The curvature of the energy in N for the Bose–Hubbard model on a pentagon

The bonds ⟨ij⟩ are 1–2, 1–5, 2–3, 3–4, 4–5. N bosons have H = −Σ t(bᵢ†bⱼ + bⱼ†bᵢ) + Σ U nᵢ(nᵢ − 1)/2. With E(N) the lowest eigenvalue, is G = E(N + 1) + E(N − 1) − 2E(N) positive?
  (a) N = 3; t = 1; U = 4
  (b) N = 3; t = 1; U = 3

Bounds are rounded outwards (lower ones down, upper ones up). Percentages come from the rounded numbers as printed.

(a) Take N = 2. Use the symmetric wavefunction ψ of the N positions, labelled by the sites' occupations. A hop from a site with n bosons then carries a factor n. No off-diagonal element is positive, so by Perron–Frobenius some ground state is nonnegative and has every symmetry. Up to the site permutations (1 2 3 4 5) and (1 2)(3 5), the amplitudes (with their weights) are ψ₁ on 20000 (5), ψ₂ on 11000 (10), ψ₃ on 10100 (10). The weight w counts the configurations that share an amplitude, times N!/Π nᵢ!. H is symmetric for the squared norm Σ wψ², and ⟨H⟩ = Σ wψ(Hψ)/Σ wψ². On the amplitudes, H acts as
  (Hψ)₁ = 4ψ₁ − 4ψ₂
  (Hψ)₂ = −2ψ₁ − 2ψ₃
  (Hψ)₃ = −2ψ₂ − 2ψ₃
For any positive ψ, the lowest level is a weighted average of the entry-by-entry ratios Hψ/ψ, as the overlap of ψ with that nonnegative ground state shows. So the least ratio is a lower bound (Barta), while ⟨H⟩ is an upper bound. ψ = (8, 15, 19) gives Hψ = (−28, −54, −68), with ratios of about −3.5, −3.6, −3.58. The least gives E(2) ≥ −18/5 = −3.6, and ⟨H⟩ = (−1120 − 8100 − 12920)/(320 + 2250 + 3610) = −369/103 ≤ −3.5825.

Take N = 3. The amplitudes (with their weights) are ψ₁ on 30000 (5), ψ₂ on 21000 (30), ψ₃ on 20100 (30), ψ₄ on 11100 (30), ψ₅ on 11010 (30). Now
  (Hψ)₁ = 12ψ₁ − 6ψ₂
  (Hψ)₂ = −ψ₁ + 2ψ₂ − ψ₃ − 2ψ₄
  (Hψ)₃ = −ψ₂ + 3ψ₃ − 2ψ₄ − 2ψ₅
  (Hψ)₄ = −2ψ₂ − 2ψ₃ − 2ψ₅
  (Hψ)₅ = −2ψ₃ − 2ψ₄ − 2ψ₅
ψ = (5, 12, 18, 28, 35) gives Hψ = (−12, −55, −84, −130, −162), with ratios of about −2.4, −4.58, −4.67, −4.64, −4.63. The least gives E(3) ≥ −14/3 ≥ −4.6667, and ⟨H⟩ = (−300 − 19800 − 45360 − 109200 − 170100)/(125 + 4320 + 9720 + 23520 + 36750) ≤ −4.6316.

Take N = 4. The amplitudes (with their weights) are ψ₁ on 40000 (5), ψ₂ on 31000 (40), ψ₃ on 30100 (40), ψ₄ on 22000 (30), ψ₅ on 21100 (120), ψ₆ on 21010 (120), ψ₇ on 21001 (60), ψ₈ on 20200 (30), ψ₉ on 20110 (60), ψ₁₀ on 11110 (120). Now
  (Hψ)₁ = 24ψ₁ − 8ψ₂
  (Hψ)₂ = −ψ₁ + 12ψ₂ − ψ₃ − 3ψ₄ − 3ψ₇
  (Hψ)₃ = −ψ₂ + 11ψ₃ − 3ψ₅ − 3ψ₆
  (Hψ)₄ = −4ψ₂ + 8ψ₄ − 4ψ₅
  (Hψ)₅ = −ψ₃ − ψ₄ + 4ψ₅ − ψ₆ − 2ψ₇ − ψ₈ − 2ψ₁₀
  (Hψ)₆ = −ψ₃ − ψ₅ + 2ψ₆ − ψ₇ − ψ₉ − 2ψ₁₀
  (Hψ)₇ = −2ψ₂ − 4ψ₅ − 2ψ₆ + 4ψ₇
  (Hψ)₈ = −4ψ₅ + 8ψ₈ − 4ψ₉
  (Hψ)₉ = −2ψ₆ − 2ψ₈ + 4ψ₉ − 4ψ₁₀
  (Hψ)₁₀ = −2ψ₅ − 2ψ₆ − 2ψ₉ − 2ψ₁₀
ψ = (2, 5, 7, 7, 16, 19, 13, 12, 23, 37) gives Hψ = (8, −9, −33, −28, −81, −95, −60, −60, −118, −190), with ratios of about 4, −1.8, −4.71, −4, −5.06, −5, −4.62, −5, −5.13, −5.14. The least gives E(4) ≥ −190/37 ≥ −5.1352, and ⟨H⟩ = (80 − 1800 − 9240 − 5880 − 155520 − 216600 − 46800 − 21600 − 162840 − 843600)/(20 + 1000 + 1960 + 1470 + 30720 + 43320 + 10140 + 4320 + 31740 + 164280) ≤ −5.0655.

Hence G ≥ −5.1352 − 3.6 − 2·(−4.6316) = 0.528 and G ≤ −5.0655 − 3.5825 − 2·(−4.6667) = 0.6854, a range of 26% of the uncertified numerical value 0.610. So G > 0, and at any chemical potential μ strictly between −1.0316 and −0.5036, E − μN is lower at N = 3 than at 2 or 4.

(b) Take N = 2. Up to the site permutations (1 2 3 4 5) and (1 2)(3 5), the amplitudes (with their weights) are ψ₁ on 20000 (5), ψ₂ on 11000 (10), ψ₃ on 10100 (10). Now
  (Hψ)₁ = 3ψ₁ − 4ψ₂
  (Hψ)₂ = −2ψ₁ − 2ψ₃
  (Hψ)₃ = −2ψ₂ − 2ψ₃
ψ = (17, 28, 34) gives Hψ = (−61, −102, −124), with ratios of about −3.59, −3.64, −3.65. The least gives E(2) ≥ −62/17 ≥ −3.6471, and ⟨H⟩ = (−5185 − 28560 − 42160)/(1445 + 7840 + 11560) ≤ −3.6414.

Take N = 3. The amplitudes (with their weights) are ψ₁ on 30000 (5), ψ₂ on 21000 (30), ψ₃ on 20100 (30), ψ₄ on 11100 (30), ψ₅ on 11010 (30). Now
  (Hψ)₁ = 9ψ₁ − 6ψ₂
  (Hψ)₂ = −ψ₁ + ψ₂ − ψ₃ − 2ψ₄
  (Hψ)₃ = −ψ₂ + 2ψ₃ − 2ψ₄ − 2ψ₅
  (Hψ)₄ = −2ψ₂ − 2ψ₃ − 2ψ₅
  (Hψ)₅ = −2ψ₃ − 2ψ₄ − 2ψ₅
ψ = (7, 16, 23, 32, 39) gives Hψ = (−33, −78, −112, −156, −188), with ratios of about −4.71, −4.875, −4.87, −4.875, −4.82. The least gives E(3) ≥ −39/8 = −4.875, and ⟨H⟩ = (−1155 − 37440 − 77280 − 149760 − 219960)/(245 + 7680 + 15870 + 30720 + 45630) ≤ −4.8489.

Take N = 4. The amplitudes (with their weights) are ψ₁ on 40000 (5), ψ₂ on 31000 (40), ψ₃ on 30100 (40), ψ₄ on 22000 (30), ψ₅ on 21100 (120), ψ₆ on 21010 (120), ψ₇ on 21001 (60), ψ₈ on 20200 (30), ψ₉ on 20110 (60), ψ₁₀ on 11110 (120). Now
  (Hψ)₁ = 18ψ₁ − 8ψ₂
  (Hψ)₂ = −ψ₁ + 9ψ₂ − ψ₃ − 3ψ₄ − 3ψ₇
  (Hψ)₃ = −ψ₂ + 8ψ₃ − 3ψ₅ − 3ψ₆
  (Hψ)₄ = −4ψ₂ + 6ψ₄ − 4ψ₅
  (Hψ)₅ = −ψ₃ − ψ₄ + 3ψ₅ − ψ₆ − 2ψ₇ − ψ₈ − 2ψ₁₀
  (Hψ)₆ = −ψ₃ − ψ₅ + ψ₆ − ψ₇ − ψ₉ − 2ψ₁₀
  (Hψ)₇ = −2ψ₂ − 4ψ₅ − 2ψ₆ + 3ψ₇
  (Hψ)₈ = −4ψ₅ + 6ψ₈ − 4ψ₉
  (Hψ)₉ = −2ψ₆ − 2ψ₈ + 3ψ₉ − 4ψ₁₀
  (Hψ)₁₀ = −2ψ₅ − 2ψ₆ − 2ψ₉ − 2ψ₁₀
ψ = (3, 7, 10, 9, 19, 22, 16, 16, 26, 37) gives Hψ = (−2, −25, −50, −50, −106, −123, −86, −84, −146, −208), with ratios of about −0.67, −3.57, −5, −5.56, −5.58, −5.59, −5.375, −5.25, −5.62, −5.62. The least gives E(4) ≥ −208/37 ≥ −5.6217, and ⟨H⟩ = (−30 − 7000 − 20000 − 13500 − 241680 − 324720 − 82560 − 40320 − 227760 − 923520)/(45 + 1960 + 4000 + 2430 + 43320 + 58080 + 15360 + 7680 + 40560 + 164280) ≤ −5.5700.

Hence G ≥ −5.6217 − 3.6471 − 2·(−4.8489) = 0.429 and G ≤ −5.57 − 3.6414 − 2·(−4.875) = 0.5386, a range of 23% of the numerical value 0.483. So G > 0, and at any chemical potential μ strictly between −1.2018 and −0.7728, E − μN is lower at N = 3 than at 2 or 4.